CH₄⁹⁺ as an even chain of five, lowest π state: a lower bound from the local energy, built term by term

An electron moves around these fixed nuclei, with positions (x, y, z) in bohr:
  1: charge 6 at (0, 0, −0.027)
  2: charge 1 at (0, 0, 0.573)
  3: charge 1 at (0, 0, 1.173)
  4: charge 1 at (0, 0, 1.773)
  5: charge 1 at (0, 0, 2.373)
E is the lowest level that is odd in x. In atomic units, without the constant repulsion between the nuclei, H = −∇²/2 + V, where V is the sum over the nuclei of −(charge)/(distance from the nucleus). The lowest such state is χ = x times a positive function, as it has no nodes beyond those that its symmetry forces. Since ∇²χ = 0, ∇²(χf) = χΔf, where Δf = ∇²f + 2∇χ·∇f/χ.
A variational calculation with many Gaussians gives E ≈ −7.468 (computed). The task is to prove a lower bound without a basis set.

Terms that are alike share a coefficient, and are written as sums:
  Σ is over all the nuclei
  Σ_A is over nucleus 1
  Σ_B is over nucleus 2
  Σ_C is over nucleus 3
  Σ_D is over nucleus 4
  Σ_F is over nucleus 5
  Σ_K is over the pair (1, 2), 0.60 apart
  Σ_L is over the pair (2, 3), 0.60 apart
  Σ_M is over the pair (3, 4), 0.60 apart
  Σ_N is over the pair (4, 5), 0.60 apart
Inside a sum, a is the electron's distance from the first nucleus and b from the second. So |∇a| = 1 and Δa = 4/a, and c = ∇a·∇b is the cosine of the angle between the directions to the two nuclei. Also r² = x² + y² + z².

The local energy of φ = χ exp(−S) is
  W = Hφ/φ = V + ΔS/2 − |∇S|²/2.
For any state ψ of this symmetry, integration by parts gives ⟨ψ|H − W|ψ⟩ = ∫|∇ψ − ψ∇φ/φ|²/2 ≥ 0, so E ≥ inf W (Barta's inequality). Here S must be finite inside the region. It may have cusps, but no kink across a surface, which would add a delta function to W. W is concave in the coefficients of S, so optimizing them is a convex problem with one constraint for each configuration, and only a few constraints are active. Adding a multiple of f to S changes W at the rate Δf/2 − ∇S·∇f. It can raise the best bound by at most its coefficient times the sum of these rates, weighted by the active constraints' Lagrange multipliers. Limits are for ε → 0⁺. Where W diverges, the constraint is that its leading coefficient is not negative, and the rates are those of that coefficient. The rates use the printed coefficients. Multipliers and optimized values are only computed. The multipliers add up to 1, apart from those where W diverges, and negligible ones are left out. “Proved” means that W ≥ the bound was verified for all configurations by interval arithmetic on boxes, with 1/r as a coordinate far away, and with each pole bounded through its coefficient. Proved bounds are rounded down, and the gaps and their percentages come from the bounds and E as printed.

Start with S = α Σ_A(a) + β Σ_B(a) + γ Σ_C(a) + δ Σ_D(a) + η Σ_F(a), a product of orbitals on all the nuclei. W's poles at the nuclei must not be negative, so α ≥ 3, β ≥ 1/2, γ ≥ 1/2, δ ≥ 1/2 and η ≥ 1/2. But far away all the ∇a are parallel, so |∇S|² tends to at least 25, and the best bound is only −25/2. S needs each cusp only near its own nucleus.

Each new term comes from a scan of simple ones, with additive constants sized from the variational calculation. Every candidate in turn is added, with all the coefficients roughly optimized, and one is picked by how close its bound comes to the computed E, with a penalty for a long formula. The other candidates shown are sampled afterwards, favouring those that gain, but leaving out any that beat it or nearly tie. Pairs of the candidates shown are tried too, though some may be skipped. A pair is kept only if it looks clearly better than those tried that include the term picked and have no tiny coefficient. The search also tries dropping a term that it added earlier, or changing any additive constant in it. These tries are reported only when they are adopted.

Round 1. About 410 candidates are tried for a term ζf, including these:
  f = ln(Σ_A(exp(−3a)) + Σ_B(exp(−3a)) + Σ_C(exp(−3a)) + 0.2 Σ_D(exp(−3a)) + Σ_F(exp(−3a))).
  f = ln(Σ(1/(3 + a)⁴)), for which, with m for the sum, ∇m = Σ((−4/(3 + a)⁵)∇a), Δm = Σ(20/(3 + a)⁶ − 16/(a(3 + a)⁵)) and Δf = Δm/m − |∇m|²/m².
  f = ln(5 Σ_A(exp(−1.5a)) + Σ_B(exp(−1.5a)) + Σ_C(exp(−1.5a)) + Σ_D(exp(−1.5a)) + Σ_F(exp(−1.5a))).
  f = ln(Σ(exp(−2.5a))), for which, with m for the sum, ∇m = Σ((−2.5 exp(−2.5a))∇a), Δm = Σ((6.25 − 10/a) exp(−2.5a)) and Δf = Δm/m − |∇m|²/m².
With all the coefficients optimized again:
  f | best ζ | bound
  ln(Σ_A(exp(−3a)) + Σ_B(exp(−3a)) + Σ_C(exp(−3a)) + 0.2 Σ_D(exp(−3a)) + Σ_F(exp(−3a))) | −0.27 | −7.62
  ln(Σ(1/(3 + a)⁴)) | −1.2 | −7.70
  ln(5 Σ_A(exp(−1.5a)) + Σ_B(exp(−1.5a)) + Σ_C(exp(−1.5a)) + Σ_D(exp(−1.5a)) + Σ_F(exp(−1.5a))) | −0.95 | −7.57
  ln(Σ(exp(−2.5a))) | −0.35 | −7.63
Keep ln(5 Σ_A(exp(−1.5a)) + Σ_B(exp(−1.5a)) + Σ_C(exp(−1.5a)) + Σ_D(exp(−1.5a)) + Σ_F(exp(−1.5a))), so that S = α Σ_A(a) + β Σ_B(a) + γ Σ_C(a) + δ Σ_D(a) + η Σ_F(a) + ζ ln(5 Σ_A(exp(−1.5a)) + Σ_B(exp(−1.5a)) + Σ_C(exp(−1.5a)) + Σ_D(exp(−1.5a)) + Σ_F(exp(−1.5a))).
With ζ = −0.96, η = −0.3, δ = 0.48, γ = −0.01, β = 0.12 and α = 1.81, E ≥ −7.572 is proved, which leaves a gap of 0.10 to the computed E.
At the optimum, the active constraints are:
  (1) (0.69, 0, 0.27), 0.75 from nuclei 1 and 2: multiplier 0.81
  (2) (0, 0, −0.38), 0.35 from nucleus 1: multiplier 0.18
  (3) (0, 0, 0.67), 0.097 from nucleus 2: multiplier 0.01
  (4) (ε, 0, 1.173), on nucleus 3: εW → 2γ − 1.07ζ − 1 (to three digits), multiplier 0.0042

Round 2. About 380 candidates are tried for a term κf, including these:
  f = Σ_K(ln(a + b)), Δf = Σ_K(4/(a(a + b)) + 4/(b(a + b)) − 2(1 + c)/(a + b)²).
  f = Σ_K(b/(2 + a)), Δf = Σ_K(4/(b(2 + a)) − 4b/(a(2 + a)²) − 2c/(2 + a)² + 2b/(2 + a)³).
  f = ln(Σ_A(exp(−2.5a)) + Σ_B(exp(−2.5a)) + Σ_C(exp(−2.5a)) + 0.03 Σ_D(exp(−2.5a)) + Σ_F(exp(−2.5a))).
  f = Σ_K(a/(2 + b)), Δf = Σ_K(4/(a(2 + b)) − 4a/(b(2 + b)²) − 2c/(2 + b)² + 2a/(2 + b)³).
With all the coefficients optimized again:
  f | rates at (1), (2), (3), (4) | weighted sum | best κ | bound
  Σ_K(ln(a + b)) | −1.0, −0.65, 20, 0 | −0.73 | −0.071 | −7.528
  Σ_K(b/(2 + a)) | 0.021, −1.1, 6.6, 0 | −0.11 | −0.84 | −7.490
  ln(Σ_A(exp(−2.5a)) + Σ_B(exp(−2.5a)) + Σ_C(exp(−2.5a)) + 0.03 Σ_D(exp(−2.5a)) + Σ_F(exp(−2.5a))) | 0.98, −3.3, −30, −3.8 | −0.12 | −0.11 | −7.557
  Σ_K(a/(2 + b)) | −0.23, 0.68, −2.9, 0 | −0.093 | −0.81 | −7.496
Keep Σ_K(b/(2 + a)), so that S = α Σ_A(a) + β Σ_B(a) + γ Σ_C(a) + δ Σ_D(a) + η Σ_F(a) + ζ ln(5 Σ_A(exp(−1.5a)) + Σ_B(exp(−1.5a)) + Σ_C(exp(−1.5a)) + Σ_D(exp(−1.5a)) + Σ_F(exp(−1.5a))) + κ Σ_K(b/(2 + a)).
With κ = −0.84, ζ = −0.81, η = 0, δ = 0.06, γ = 0.1063, β = 0.494 and α = 1.864, E ≥ −7.491 is proved, which leaves a gap of 0.023.
At the optimum, the active constraints are:
  (1) (0.44, 0, 0.12), 0.46 from nucleus 1: multiplier 0.468
  (2) (1.07, 0, 0.5), 1.1 from nucleus 2: multiplier 0.35
  (3) (0, 0, −0.6), 0.57 from nucleus 1: multiplier 0.17
  (4) (0, 0, 1.32), 0.15 from nucleus 3: multiplier 0.01
  (5) (0, 0, 0.62), 0.047 from nucleus 2: multiplier 0.002

Round 3. About 370 candidates are tried for a term νf, including these:
  f = Σ_K(ln(1 + (a − b)²)), Δf = Σ_K(8(a − b)/(a(1 + (a − b)²)) − 8(a − b)/(b(1 + (a − b)²)) + 4(1 − c)/(1 + (a − b)²) + 8(a − b)²(c − 1)/(1 + (a − b)²)²).
  f = ln(Σ_A(exp(−4a)) + Σ_B(exp(−4a)) + Σ_C(exp(−4a)) + Σ_D(exp(−4a)) + 30 Σ_F(exp(−4a))).
  f = ln(0.7 Σ_A(exp(−6a)) + Σ_B(exp(−6a)) + Σ_C(exp(−6a)) + Σ_D(exp(−6a)) + Σ_F(exp(−6a))).
  f = ln(Σ_A(exp(−4a)) + Σ_B(exp(−4a)) + Σ_C(exp(−4a)) + Σ_D(exp(−4a)) + 0.03 Σ_F(exp(−4a))).
With all the coefficients optimized again:
  f | rates at (1), (2), (3), (4), (5) | weighted sum | best ν | bound
  Σ_K(ln(1 + (a − b)²)) | 1.1, 0.18, −1.6, −1.1, −35 | 0.22 | 0.039 | −7.4832
  ln(Σ_A(exp(−4a)) + Σ_B(exp(−4a)) + Σ_C(exp(−4a)) + Σ_D(exp(−4a)) + 30 Σ_F(exp(−4a))) | −2.7, 5.7, 0.97, −22, −130 | 0.42 | 0.024 | −7.4827
  ln(0.7 Σ_A(exp(−6a)) + Σ_B(exp(−6a)) + Σ_C(exp(−6a)) + Σ_D(exp(−6a)) + Σ_F(exp(−6a))) | −2.9, 9.0, 0.84, −52, −220 | 0.98 | 0.0084 | −7.4868
  ln(Σ_A(exp(−4a)) + Σ_B(exp(−4a)) + Σ_C(exp(−4a)) + Σ_D(exp(−4a)) + 0.03 Σ_F(exp(−4a))) | −2.8, 5.8, 0.95, −32, −130 | 0.30 | 0.029 | −7.4851
Keep ln(Σ_A(exp(−4a)) + Σ_B(exp(−4a)) + Σ_C(exp(−4a)) + Σ_D(exp(−4a)) + 30 Σ_F(exp(−4a))), so that S = α Σ_A(a) + β Σ_B(a) + γ Σ_C(a) + δ Σ_D(a) + η Σ_F(a) + ζ ln(5 Σ_A(exp(−1.5a)) + Σ_B(exp(−1.5a)) + Σ_C(exp(−1.5a)) + Σ_D(exp(−1.5a)) + Σ_F(exp(−1.5a))) + κ Σ_K(b/(2 + a)) + ν ln(Σ_A(exp(−4a)) + Σ_B(exp(−4a)) + Σ_C(exp(−4a)) + Σ_D(exp(−4a)) + 30 Σ_F(exp(−4a))).
With ν = 0.024, κ = −0.95, ζ = −0.98, η = 0.08, δ = −0.027, γ = 0.06, β = 0.575 and α = 1.7025, E ≥ −7.4831 is proved, which leaves a gap of 0.015.
At the optimum, the active constraints are:
  (1) (0.41, 0, 0.05), 0.42 from nucleus 1: multiplier 0.305
  (2) (0.78, 0, 0.49), 0.78 from nucleus 2: multiplier 0.23
  (3) (0, 0, −0.7), 0.67 from nucleus 1: multiplier 0.2
  (4) (1.3, 0, 0.8), 1.3 from nucleus 2: multiplier 0.13
  (5) (0.41, 0, 0.35), 0.47 from nucleus 2: multiplier 0.13
  (6) (0, 0, 1.33), 0.16 from nucleus 3: multiplier 0.005

Round 4. About 330 candidates are tried for a term τf, including these:
  f = Σ_M(ln(0.1 + (a − b)²)), Δf = Σ_M(8(a − b)/(a(0.1 + (a − b)²)) − 8(a − b)/(b(0.1 + (a − b)²)) + 4(1 − c)/(0.1 + (a − b)²) + 8(a − b)²(c − 1)/(0.1 + (a − b)²)²).
  f = ln(Σ_A(exp(−1.5a)) + 0.1 Σ_B(exp(−1.5a)) + Σ_C(exp(−1.5a)) + Σ_D(exp(−1.5a)) + Σ_F(exp(−1.5a))).
  f = Σ_L(ln(1 + ab)), Δf = Σ_L(4a/(b(1 + ab)) + 4b/(a(1 + ab)) + 2c/(1 + ab) − a²/(1 + ab)² − b²/(1 + ab)² − 2abc/(1 + ab)²).
  f = Σ_L(ln(0.1 + ab)), Δf = Σ_L(4a/(b(0.1 + ab)) + 4b/(a(0.1 + ab)) + 2c/(0.1 + ab) − a²/(0.1 + ab)² − b²/(0.1 + ab)² − 2abc/(0.1 + ab)²).
The rates are left out, because not all their weighted sums are reliable.
With all the coefficients optimized again:
  f | best τ | bound
  Σ_M(ln(0.1 + (a − b)²)) | 0.010 | −7.4824
  ln(Σ_A(exp(−1.5a)) + 0.1 Σ_B(exp(−1.5a)) + Σ_C(exp(−1.5a)) + Σ_D(exp(−1.5a)) + Σ_F(exp(−1.5a))) | −0.016 | −7.4824
  Σ_L(ln(1 + ab)) | 0.088 | −7.4795
  Σ_L(ln(0.1 + ab)) | −0.0064 | −7.4825
Keep Σ_L(ln(1 + ab)), so that S = α Σ_A(a) + β Σ_B(a) + γ Σ_C(a) + δ Σ_D(a) + η Σ_F(a) + ζ ln(5 Σ_A(exp(−1.5a)) + Σ_B(exp(−1.5a)) + Σ_C(exp(−1.5a)) + Σ_D(exp(−1.5a)) + Σ_F(exp(−1.5a))) + κ Σ_K(b/(2 + a)) + ν ln(Σ_A(exp(−4a)) + Σ_B(exp(−4a)) + Σ_C(exp(−4a)) + Σ_D(exp(−4a)) + 30 Σ_F(exp(−4a))) + τ Σ_L(ln(1 + ab)).
With τ = 0.09, ν = 0.028, κ = −1.09, ζ = −1.01, η = 0.156, δ = −0.113, γ = 0.0042, β = 0.6052 and α = 1.6534, E ≥ −7.4799 is proved, which leaves a gap of 0.012.
At the optimum, the active constraints with the largest multipliers are:
  (1) (1.05, 0, 0.51), 1.1 from nucleus 2: multiplier 0.2954
  (2) (0.35, 0, 0.06), 0.36 from nucleus 1: multiplier 0.23
  (3) (0.55, 0, −0.25), 0.59 from nucleus 1: multiplier 0.18
  (4) (0.44, 0, 0.49), 0.45 from nucleus 2: multiplier 0.16

Round 5. About 330 candidates are tried for a term ξf, including these:
  f = Σ_K(b/(0.5 + a)), Δf = Σ_K(4/(b(0.5 + a)) − 4b/(a(0.5 + a)²) − 2c/(0.5 + a)² + 2b/(0.5 + a)³).
  f = Σ_N(ab/(0.5 + a + b)), Δf = Σ_N(4a/(b(0.5 + a + b)) + 4b/(a(0.5 + a + b)) + 2c/(0.5 + a + b) − 2a(3 + c)/(0.5 + a + b)² − 2b(3 + c)/(0.5 + a + b)² + 4ab(1 + c)/(0.5 + a + b)³).
  f = Σ_N(a/(0.5 + b)), Δf = Σ_N(4/(a(0.5 + b)) − 4a/(b(0.5 + b)²) − 2c/(0.5 + b)² + 2a/(0.5 + b)³).
  f = Σ_N(a/(2 + b)), Δf = Σ_N(4/(a(2 + b)) − 4a/(b(2 + b)²) − 2c/(2 + b)² + 2a/(2 + b)³).
With all the coefficients optimized again:
  f | best ξ | bound
  Σ_K(b/(0.5 + a)) | 0.037 | −7.4782
  Σ_N(ab/(0.5 + a + b)) | no gain (meaning under about 1% of what is left to gain)
  Σ_N(a/(0.5 + b)) | −0.11 | −7.4793
  Σ_N(a/(2 + b)) | no gain
Keep Σ_K(b/(0.5 + a)), so that S = α Σ_A(a) + β Σ_B(a) + γ Σ_C(a) + δ Σ_D(a) + η Σ_F(a) + ζ ln(5 Σ_A(exp(−1.5a)) + Σ_B(exp(−1.5a)) + Σ_C(exp(−1.5a)) + Σ_D(exp(−1.5a)) + Σ_F(exp(−1.5a))) + κ Σ_K(b/(2 + a)) + ν ln(Σ_A(exp(−4a)) + Σ_B(exp(−4a)) + Σ_C(exp(−4a)) + Σ_D(exp(−4a)) + 30 Σ_F(exp(−4a))) + τ Σ_L(ln(1 + ab)) + ξ Σ_K(b/(0.5 + a)).
With ξ = 0.03, τ = 0.07, ν = 0.02, κ = −1.13, ζ = −0.96, η = 0.14, δ = −0.085, γ = 0.028, β = 0.5785 and α = 1.715, E ≥ −7.4785 is proved, which leaves a gap of 0.011.
At the optimum, the active constraints are:
  (1) (1.12, 0, 0.37), 1.1 from nucleus 2: multiplier 0.3826
  (2) (0.39, 0, −0.04), 0.39 from nucleus 1: multiplier 0.35
  (3) (0.4, 0, 0.5), 0.41 from nucleus 2: multiplier 0.18
  (4) (0, 0, −0.9), 0.87 from nucleus 1: multiplier 0.08
  (5) (0, 0, 1.36), 0.19 from nucleus 3: multiplier 0.007
  (6) (0, 0, 0.76), 0.19 from nucleus 2: multiplier 0.0004

Round 6. About 300 candidates are tried for a term θf, including these:
  f = ln(Σ_A(exp(−6a)) + 0.03 Σ_B(exp(−6a)) + Σ_C(exp(−6a)) + Σ_D(exp(−6a)) + Σ_F(exp(−6a))).
  f = Σ_K(ln(0.5 + ab)), Δf = Σ_K(4a/(b(0.5 + ab)) + 4b/(a(0.5 + ab)) + 2c/(0.5 + ab) − a²/(0.5 + ab)² − b²/(0.5 + ab)² − 2abc/(0.5 + ab)²).
  f = Σ_M(ln(a + b)), Δf = Σ_M(4/(a(a + b)) + 4/(b(a + b)) − 2(1 + c)/(a + b)²).
  f = Σ_M((a − b)⁴), Δf = Σ_M(16(a − b)³/a − 16(a − b)³/b + 24(1 − c)(a − b)²).
With all the coefficients optimized again:
  f | rates at (1), (2), (3), (4), (5), (6) | weighted sum | best θ | bound
  ln(Σ_A(exp(−6a)) + 0.03 Σ_B(exp(−6a)) + Σ_C(exp(−6a)) + Σ_D(exp(−6a)) + Σ_F(exp(−6a))) | 11.6, −11.3, 2.55, 7.89, −35.5, −29.9 | 1.3 | 0.0027 | −7.4755
  Σ_K(ln(0.5 + ab)) | −2.2, 2.0, 2.7, −2.5, −0.98, 10 | 0.14 | 0.015 | −7.4774
  Σ_M(ln(a + b)) | −0.62, −0.23, 2.1, −1.2, 26, 7.3 | 0.15 | 0.024 | −7.4769
  Σ_M((a − b)⁴) | 0.20, −0.14, −0.19, −0.19, 1.2, −2.5 | −0.014 | −0.058 | −7.4780
Keep ln(Σ_A(exp(−6a)) + 0.03 Σ_B(exp(−6a)) + Σ_C(exp(−6a)) + Σ_D(exp(−6a)) + Σ_F(exp(−6a))), so that S = α Σ_A(a) + β Σ_B(a) + γ Σ_C(a) + δ Σ_D(a) + η Σ_F(a) + ζ ln(5 Σ_A(exp(−1.5a)) + Σ_B(exp(−1.5a)) + Σ_C(exp(−1.5a)) + Σ_D(exp(−1.5a)) + Σ_F(exp(−1.5a))) + κ Σ_K(b/(2 + a)) + ν ln(Σ_A(exp(−4a)) + Σ_B(exp(−4a)) + Σ_C(exp(−4a)) + Σ_D(exp(−4a)) + 30 Σ_F(exp(−4a))) + τ Σ_L(ln(1 + ab)) + ξ Σ_K(b/(0.5 + a)) + θ ln(Σ_A(exp(−6a)) + 0.03 Σ_B(exp(−6a)) + Σ_C(exp(−6a)) + Σ_D(exp(−6a)) + Σ_F(exp(−6a))).
With θ = 0.003, ξ = 0.041, τ = 0.05, ν = 0.022, κ = −1.11, ζ = −1, η = 0.156, δ = −0.1076, γ = 0.044, β = 0.5593 and α = 1.7067, E ≥ −7.4759 is proved, which leaves a gap of 0.0079.

In all, S = 1.7067 Σ_A(a) + 0.5593 Σ_B(a) + 0.044 Σ_C(a) − 0.1076 Σ_D(a) + 0.156 Σ_F(a) − ln(5 Σ_A(exp(−1.5a)) + Σ_B(exp(−1.5a)) + Σ_C(exp(−1.5a)) + Σ_D(exp(−1.5a)) + Σ_F(exp(−1.5a))) − 1.11 Σ_K(b/(2 + a)) + 0.022 ln(Σ_A(exp(−4a)) + Σ_B(exp(−4a)) + Σ_C(exp(−4a)) + Σ_D(exp(−4a)) + 30 Σ_F(exp(−4a))) + 0.05 Σ_L(ln(1 + ab)) + 0.041 Σ_K(b/(0.5 + a)) + 0.003 ln(Σ_A(exp(−6a)) + 0.03 Σ_B(exp(−6a)) + Σ_C(exp(−6a)) + Σ_D(exp(−6a)) + Σ_F(exp(−6a)))
gives E ≥ −7.4759. The gap is 0.11% of the binding energy, −E.